An acceptor in a cubic valence band under uniaxial strain

The Luttinger parameters are γ₁ = 1, γ₂ = 0.3 and γ₃ = 0.4. With spin-3/2 matrices J, in effective atomic units, H = 0.875p² − 0.3Σ_a p_a²J_a² − 0.4Σ_(a<b) p_ap_b(J_aJ_b + J_bJ_a) + 0.25J_z² − 1/r. Enclose E, the lowest level with F_z = L_z + J_z ≡ 3/2 mod 4 and even parity, in the 3D continuum.

Bounds, including intermediate ones, are rounded outwards (lower ones down, upper ones up). Gaps and percentages come from the printed numbers.

The bands' inverse masses are 0.4 and 1.6 along [001], and 0.2 and 1.8 along [111]. At p = 0 the states J_z = 3/2, 1/2, −1/2, −3/2 have energies 0.5625, 0.0625, 0.0625 and 0.5625, so the lowest edge is E₀ = 0.0625. The kinetic energy is ½p·Gp for a 12×12 matrix G, whose symmetric choice has eigenvalues −0.4485 (×4), 1.249 (×4), 1.6 (×2) and 2.8 (×2). The momenta commute, so 0.37iε_abc J_c + 0.13iε_abc J_c³ can be added to G_ab for free, which makes them 0.1957 (×4), 0.2080 (×4), 0.80125 (×2) and 4.39125 (×2).

The kinetic energy is at least 0.0975p², and the sector's lowest Coulomb level has n = 1, so E ≥ −1/(2·0.195·1²) + 0.0625 ≥ −2.5017. From above, the trial function e^(−λr) with nℓ, m, spin = 1s, 0, 3/2 has ⟨H⟩ = 0.5λ² − λ + 0.5625, and λ = 1 gives E ≤ 0.0625.

To prove E ≥ ε, show that H − ε has no negative eigenvalue. For a share t of the kinetic energy, write H − ε = [t(p² + λ²)/2 − 1/r] + W. The bracket is diagonal in the Sturmians, which are Coulomb functions with the common exponent λ and ⟨1/r⟩ = 1. Its entries are tλn − 1, with n = radial nodes + ℓ + 1, so only the first few are negative. W is a sum of squares ‖Xψ‖². Projecting each Xψ on a few Sturmians can only lower it, and leaves a finite matrix (Bazley–Fox).

Take t = 0.19, λ = 3.7 and ε = −1.2381, so that W = ½p·(G − 0.19)p + diag(0.50005, 0.00005, 0.00005, 0.50005). Drop the last term, which is positive. Let c₁ to c₈ be ψ's coefficients on (nℓ, m, spin) = (1s, 0, 3/2), (2s, 0, 3/2), (3s, 0, 3/2), (3d, 2, −1/2), (3d, 1, 1/2), (3d, 0, 3/2), (3d, −1, −3/2), (3d, −2, −1/2). The bracket is nonnegative on all others, and on these it gives
  −0.297c₁² + 0.406c₂² + 1.109c₃² + 1.109c₄² + 1.109c₅² + 1.109c₆² + 1.109c₇² + 1.109c₈².
Projected on n ≤ 2, the term in p·(G − t)p adds
  1.124(c₁ − (√3/3)c₃ + 0.9979c₄ − 1.140c₅ + (20√6/81)c₆ − (20√3/243)c₈)²
  + 0.1967(c₄ − 0.03426c₅ + 1.207c₆ + 0.8129c₈)²
  + 0.1279(c₅ + 1.049c₆ − 1.253c₇ − 1.386c₈)²
  + 0.1051(c₆ − 0.5028c₇ − 0.3898c₈)²
  + 0.07450(c₇ + 1.098c₈)²
  + 0.06697(c₈)².
The sum has the diagonal 0.827, 0.406, 1.48, 2.42, 2.70, 2.05, 1.41, 1.68. Eliminating c₈ down to c₁ gives the pivots 1.68, 1.35, 2.01, 2.45, 1.62, 1.22, 0.406, 0.0073. With no negative pivots, E ≥ −1.2381.

Now every square is projected on n ≤ N + 1 and ℓ ≤ max ℓ + 1. The upper bound is Rayleigh–Ritz's on n ≤ N, with its own λ, and both are checked in interval arithmetic.
N | max ℓ | functions | λ | t | lower | upper | gap/binding | seconds, given λ
1 | 0 | 1 | 3.5 | 0.18 | −1.05 | 0.07 | 1.7 | 0.08
2 | 1 | 2 | 3 | 0.19 | −0.91 | 0.07 | 1.5 | 0.09
3 | 2 | 8 | 3 | 0.17 | −0.72 | −0.520 | 0.31 | 0.09
5 | 4 | 29 | 3 | 0.15 | −0.631 | −0.570 | 0.094 | 0.09
7 | 5 | 59 | 4 | 0.083 | −0.604 | −0.5764 | 0.043 | 0.1
10 | 6 | 156 | 5 | 0.052 | −0.5912 | −0.5836 | 0.012 | 0.2
14 | 7 | 268 | 6 | 0.036 | −0.5870 | −0.5844 | 0.0040 | 0.4
20 | 8 | 640 | 6 | 0.035 | −0.58548 | −0.58480 | 0.0011 | 2
The binding energy obeys 0.64730 ≤ E₀ − E ≤ 0.64798, and relative gaps use its lower end. The earlier lower bounds fall short of the best upper one by 296% (G's least eigenvalue) and 101% (the worked projection).

Keeping only the lowest angular momenta, at N = 14 and the same λ, with t searched afresh:
max ℓ | its weight in ψ at N = 20 (uncertified) | lower | upper
0 | 0.6686 | −1.04 | 0.07
2 | 0.3225 | −0.630 | −0.559
4 | 0.0077 | −0.5899 | −0.5794

The best Ritz function's moments (uncertified), with the first trial's in brackets, are ⟨1/r⟩ ≈ 1.99 (1.00), ⟨r⟩ ≈ 0.851 (1.50), ⟨p²⟩ ≈ 6.99 (1.00), ⟨J_z⟩ ≈ 1.05 (1.50) and ⟨J_z²⟩ ≈ 1.64 (2.25).

Other levels, bounded the same way:
sector | level | lower | upper | level − E ≥ | ≤
F_z ≡ 1/2 mod 4, even | 1 | −0.8608 | −0.8597 | −0.2760 | −0.2742
F_z ≡ 3/2 mod 4, odd | 1 | −0.19109 | −0.19103 | 0.39371 | 0.39445
F_z ≡ 1/2 mod 4, odd | 1 | −0.20891 | −0.20884 | 0.37589 | 0.37664

Varying the coefficient of J_z²:
coefficient of J_z² | E₀ | binding at least | at most
0 | 0 | 1.0167 | 1.0179
0.125 | 0.03125 | 0.8265 | 0.8279
0.25 | 0.0625 | 0.64730 | 0.64798
0.5 | 0.125 | 0.3299 | 0.3342
1 | 0.25 | 0.07495 | 0.07562